Bazley's bounds for two electrons in a three-dimensional trap, with screened Coulomb repulsion

Two electrons in ℝ³ have H = ½(p₁² + p₂² + r₁² + r₂²) + V in oscillator units, with V = 5/(r + r³) at distance r. E is the second level with relative angular momentum 1 (a triplet) and an unexcited centre of mass.

Bounds are rounded outwards (lower ones down, upper ones up). Gaps and other percentages come from the printed numbers.

Write the state as f(r) times the free r exp(−r²/4). On f, H = 4 + K + V, and means ⟨…⟩ have the weight r⁴ exp(−r²/2). Here Krᵏ = k rᵏ − k(k + 3) rᵏ⁻², so Kr² = −10 + 2r² and Kr⁴ = −28r² + 4r⁴. ⟨Krᵏ⟩ = 0 and ⟨r⟩ = μ = (8/3)√(2/π) ≈ 2.127692 give ⟨r²⟩ = 5, ⟨r³⟩ = 6μ, ⟨r⁴⟩ = 35, ⟨r⁵⟩ = 48μ, ⟨r⁶⟩ = 315, ⟨r⁷⟩ = 480μ, ⟨r⁸⟩ = 3465, ⟨r⁹⟩ = 5760μ and ⟨r¹¹⟩ = 80640μ.

K has eigenfunctions f₀ = 1, f₁ = 1 − (1/5)r² and f₂ = 1 − (2/5)r² + (1/35)r⁴, at 0, 2 and 4, and ⟨f₁²⟩ = ⟨1 − (2/5)r² + (1/25)r⁴⟩ = 1 − 2 + 7/5 = 2/5 and ⟨f₂²⟩ = ⟨1 − (4/5)r² + (38/175)r⁴ − (4/175)r⁶ + (1/1225)r⁸⟩ = 1 − 4 + 38/5 − 36/5 + 99/35 = 8/35. If P projects on the first n, Schwarz's inequality gives Bazley's V ≥ P(PV⁻¹P)⁻¹P. K plus this smaller operator is an n × n matrix with all other levels untouched, so its levels are lower bounds. V⁻¹ = (r + r³)/5 needs
⟨f₀|r + r³|f₀⟩ = ⟨r + r³⟩ = μ + 6μ = 7μ
⟨f₀|r + r³|f₁⟩ = ⟨r + (4/5)r³ − (1/5)r⁵⟩ = μ + (24/5)μ − (48/5)μ = −(19/5)μ
⟨f₁|r + r³|f₁⟩ = ⟨r + (3/5)r³ − (9/25)r⁵ + (1/25)r⁷⟩ = μ + (18/5)μ − (432/25)μ + (96/5)μ = (163/25)μ
⟨f₀|r + r³|f₂⟩ = ⟨r + (3/5)r³ − (13/35)r⁵ + (1/35)r⁷⟩ = μ + (18/5)μ − (624/35)μ + (96/7)μ = (17/35)μ
⟨f₁|r + r³|f₂⟩ = ⟨r + (2/5)r³ − (86/175)r⁵ + (18/175)r⁷ − (1/175)r⁹⟩ = μ + (12/5)μ − (4128/175)μ + (1728/35)μ − (1152/35)μ = −(653/175)μ
⟨f₂|r + r³|f₂⟩ = ⟨r + (1/5)r³ − (102/175)r⁵ + (34/175)r⁷ − (27/1225)r⁹ + (1/1225)r¹¹⟩ = (7783/1225)μ.
Normalized, V⁻¹ ≈ [[2.979, −2.557, 0.4323], [−2.557, 6.936, −5.251], [0.4323, −5.251, 11.83]], which is inverted before rounding.
For n = 2, inverting and adding K gives [[0.491, 0.181], [0.181, 2.211]], with second eigenvalue 1.351 + √(0.86² + 0.181²) ≈ 2.230 < 4, so E − 4 ≥ 2.229.
For n = 3, inverting and adding K gives [[0.572, 0.294, 0.109], [0.294, 2.368, 0.153], [0.109, 0.153, 4.148]], with second eigenvalue 2.399 < 6, so E − 4 ≥ 2.398.

Rayleigh–Ritz in the same functions gives upper bounds. Here are the bounds on E − 4, with gaps relative to V's shift of this level, about 0.587.
n | lower | upper | gap
2 | 2.229 | 2.843 | 105%
3 | 2.398 | 2.631 | 40%
4 | 2.485 | 2.604 | 20%
8 | 2.571 | 2.589 | 3.1%
16 | 2.5847 | 2.5869 | 0.37%
32 | 2.58636 | 2.58666 | 0.051%
The last step divides the gap by 0.37/0.051 ≈ 7.3 ≈ 2^2.9, and 91% of the rest is the lower bound's, measured from the middle of the final enclosure. Even functions miss the cusp f′(0)/f(0) = 5/4. Inner projections and Rayleigh–Ritz on 16 powers of r, odd ones included (0.11 s), give 2.58663192793 ≤ E − 4 ≤ 2.58663192868. Altogether 6.58663192793 ≤ E ≤ 6.58663192868.